Order of two Bloch levels at Γ in a rectangular lattice with plane group p2gg

A particle in the infinite continuum has H = −∇² + V, with

V = −0.3 C₁ + 0.3 C₂ − 0.3 C₃
C₁ = cos x cos y
C₂ = cos 2x
C₃ = sin x sin 2y

The coordinates are the phases bᵢ·r of the cell's reciprocal basis, so ∇² = ∂x² + 0.75∂y², with energies in units of ħ²b₁²/2m. Reciprocal vectors G = (h, j) have integer entries, and |G|² = h² + 0.75j².

At Bloch vector k = (0, 0), sector A is even under (x, y) → (x + π, −y + π), and odd under (−x + π, y + π). Sector B is even under (−x, −y), and odd under (−x + π, y + π). Bound their lowest levels, E_A and E_B, and Δ = E_B − E_A.

Bounds are rounded outwards (lower ones down, upper ones up). Percentages and bounds on Δ come from the printed numbers.

Term by term V ≥ −(0.3×1 + 0.3×1 + 0.3×1) = −0.9, and subdividing the cell proves V ≥ v = −0.616.

Sector A has symmetrized waves of kinetic energy 0.75, 1.75, 4, …, of which ten are needed.

function | kinetic energy t | mean square
f₁ = sin y | 0.75 | 1/2
f₂ = sin x cos y | 1.75 | 1/4
f₃ = sin 2x | 4 | 1/2
f₄ = cos x sin 2y | 4 | 1/4
f₅ = cos 2x sin y | 4.75 | 1/4
f₆ = sin 3y | 6.75 | 1/2
f₇ = sin 2x cos 2y | 7 | 1/4
f₈ = sin x cos 3y | 7.75 | 1/4
f₉ = sin 3x cos y | 9.75 | 1/4
f₁₀ = cos 2x sin 3y | 10.75 | 1/4

C₁f₁ = (1/2) f₄
C₂f₁ = f₅
C₃f₁ = (1/2) f₂ − (1/2) f₈
Vf₁ = −0.15 f₂ − 0.15 f₄ + 0.3 f₅ + 0.15 f₈
C₁f₂ = (1/4) f₃ + (1/4) f₇
C₂f₂ = −(1/2) f₂ + (1/2) f₉
C₃f₂ = (1/4) f₁ − (1/4) f₅ + (1/4) f₆ − (1/4) f₁₀
Vf₂ = −0.075 f₁ − 0.15 f₂ − 0.075 f₃ + 0.075 f₅ − 0.075 f₆ − 0.075 f₇ + 0.15 f₉ + 0.075 f₁₀

So f₁ has energy θ = 0.75, and squared couplings (after normalization) w₂ = 0.15²/2 = 0.01125, w₄ = 0.15²/2 = 0.01125, w₅ = 0.3²/2 = 0.045 and w₈ = 0.15²/2 = 0.01125. Orthogonal to f₁ and f₂, H ≥ t + v ≥ 4 − 0.616 = 3.384. So E = 0.7167 is a lower bound if the Schur complement of H − E on f₁ and f₂ is nonnegative. Each other function lowers that by at most the product of its couplings over t + v − E, which leaves 1/2 × [[a, b], [b, c]], with
a = 0.0333 − 0.01125/2.6673 − 0.045/3.4173 − 0.01125/6.4173 ≥ 0.01416
c = 0.44165 − 0.005625/2.6673 − 0.0028125/3.4173 − 0.005625/5.4173 − 0.0028125/5.6673 − 0.01125/8.4173 − 0.0028125/9.4173 ≥ 0.43554
|b| = |−0.075 − 0.01125/3.4173| ≤ 0.0783
As a > 0 and ac ≥ b², E_A ≥ 0.7167. From above, f₁ + u f₂ has energy (0.75 − 0.15 u + 0.8 u²)/(1 + 0.5 u²), and u = 0.17 gives E_A ≤ 0.7370.

Sector B starts at t = 0.75, 1, 1.75, …, of which eight are needed.

function | t | mean square
g₁ = cos y | 0.75 | 1/2
g₂ = cos x | 1 | 1/2
g₃ = sin x sin y | 1.75 | 1/4
g₄ = cos x cos 2y | 4 | 1/4
g₅ = cos 2x cos y | 4.75 | 1/4
g₆ = sin 2x sin 2y | 7 | 1/4
g₇ = sin x sin 3y | 7.75 | 1/4
g₈ = cos 3x | 9 | 1/2

C₁g₁ = (1/2) g₂ + (1/2) g₄
C₂g₁ = g₅
C₃g₁ = (1/2) g₃ + (1/2) g₇
Vg₁ = −0.15 g₂ − 0.15 g₃ − 0.15 g₄ + 0.3 g₅ − 0.15 g₇
C₁g₂ = (1/2) g₁ + (1/2) g₅
C₂g₂ = (1/2) g₂ + (1/2) g₈
C₃g₂ = (1/2) g₆
Vg₂ = −0.15 g₁ + 0.15 g₂ − 0.15 g₅ − 0.15 g₆ + 0.15 g₈

Here θ = 0.75, and w₂ = 0.15² = 0.0225, w₃ = 0.15²/2 = 0.01125, w₄ = 0.15²/2 = 0.01125, w₅ = 0.3²/2 = 0.045 and w₇ = 0.15²/2 = 0.01125. Keeping g₁ and g₂, with E = 0.664 below 1.75 − 0.616:
a = 0.086 − 0.01125/0.47 − 0.01125/2.72 − 0.045/3.47 − 0.01125/6.47 ≥ 0.0432
c = 0.486 − 0.01125/3.47 − 0.01125/5.72 − 0.0225/7.72 ≥ 0.4778
|b| = |−0.15 + 0.0225/3.47| ≤ 0.1436
As a > 0 and ac ≥ b², E_B ≥ 0.664. From above, g₁ + u g₂ has energy (0.75 − 0.3 u + 1.15 u²)/(1 + u²), and u = 0.33 gives E_B ≤ 0.701.

So far −0.073 ≤ Δ ≤ −0.0157, which already puts B lower. Now let P project on a sector's n functions of least kinetic energy, listed above or not. Ritz's upper bound ignores the rest. Schur's lower bound keeps the couplings to them, but lowers V to −0.616 among them. Aronszajn's lowers W = V + 0.616 ≥ 0 to WP(PWP)⁻¹PW, and also bounds the second level, which Temple's inequality needs.

sector | n | Ritz (upper) | Schur | Aronszajn | Temple | (upper − best lower)/splitting | time
A | 1 | 0.750 | 0.704 | 0.707 | 0.564 | 98% | 4 ms
A | 4 | 0.734 | 0.717 | 0.718 | 0.665 | 36% | 3 ms
A | 9 | 0.720068 | 0.720044 | 0.720044 | 0.719756 | 0.055% | 3 ms
A | 20 | 0.72004562 | 0.72004553 | 0.72004553 | 0.72004353 | 0.00021% | 4 ms
B | 1 | 0.75 | 0.32 | 0.36 | −8.96 | 890% | 4 ms
B | 3 | 0.689 | 0.673 | 0.674 | 0.576 | 34% | 3 ms
B | 7 | 0.6782 | 0.6760 | 0.6761 | 0.6506 | 4.8% | 3 ms
B | 16 | 0.67620819 | 0.67620772 | 0.67620772 | 0.67619109 | 0.0011% | 3 ms

Hence −0.04383790 ≤ Δ ≤ −0.04383734, and B is lower. Among all the levels at this k (uncertified), E_A is band 3 and E_B is band 2.

First-order perturbation theory gives Δ = 0, missing the splitting. Second order gives 0.75 − 0.01125/1 − 0.01125/3.25 − 0.045/4 − 0.01125/7 ≈ 0.7224 for A, which is provably too high, by about 5.4% of |Δ|. For B it gives 0.75 − 0.0225/0.25 − 0.01125/1 − 0.01125/3.25 − 0.045/4 − 0.01125/7 ≈ 0.6324, which is provably too low, by about 99.9% of |Δ|.

Against E_B ≈ 0.676208, at n = 7 the Ritz value, 0.678136, is 0.001928 too high and the Schur bound, 0.676068, is 0.000140 too low. The omitted part of the state has mean kinetic energy 8.0 and mean potential −0.14 (uncertified), where the bound assumes −0.616. Giving every omitted function the least of their kinetic energies, 7.75, makes the Schur bound 0.675978, which multiplies its error by 1.6. Using the floor −0.9 instead makes the Schur bound 0.675976, which multiplies its error by 1.7.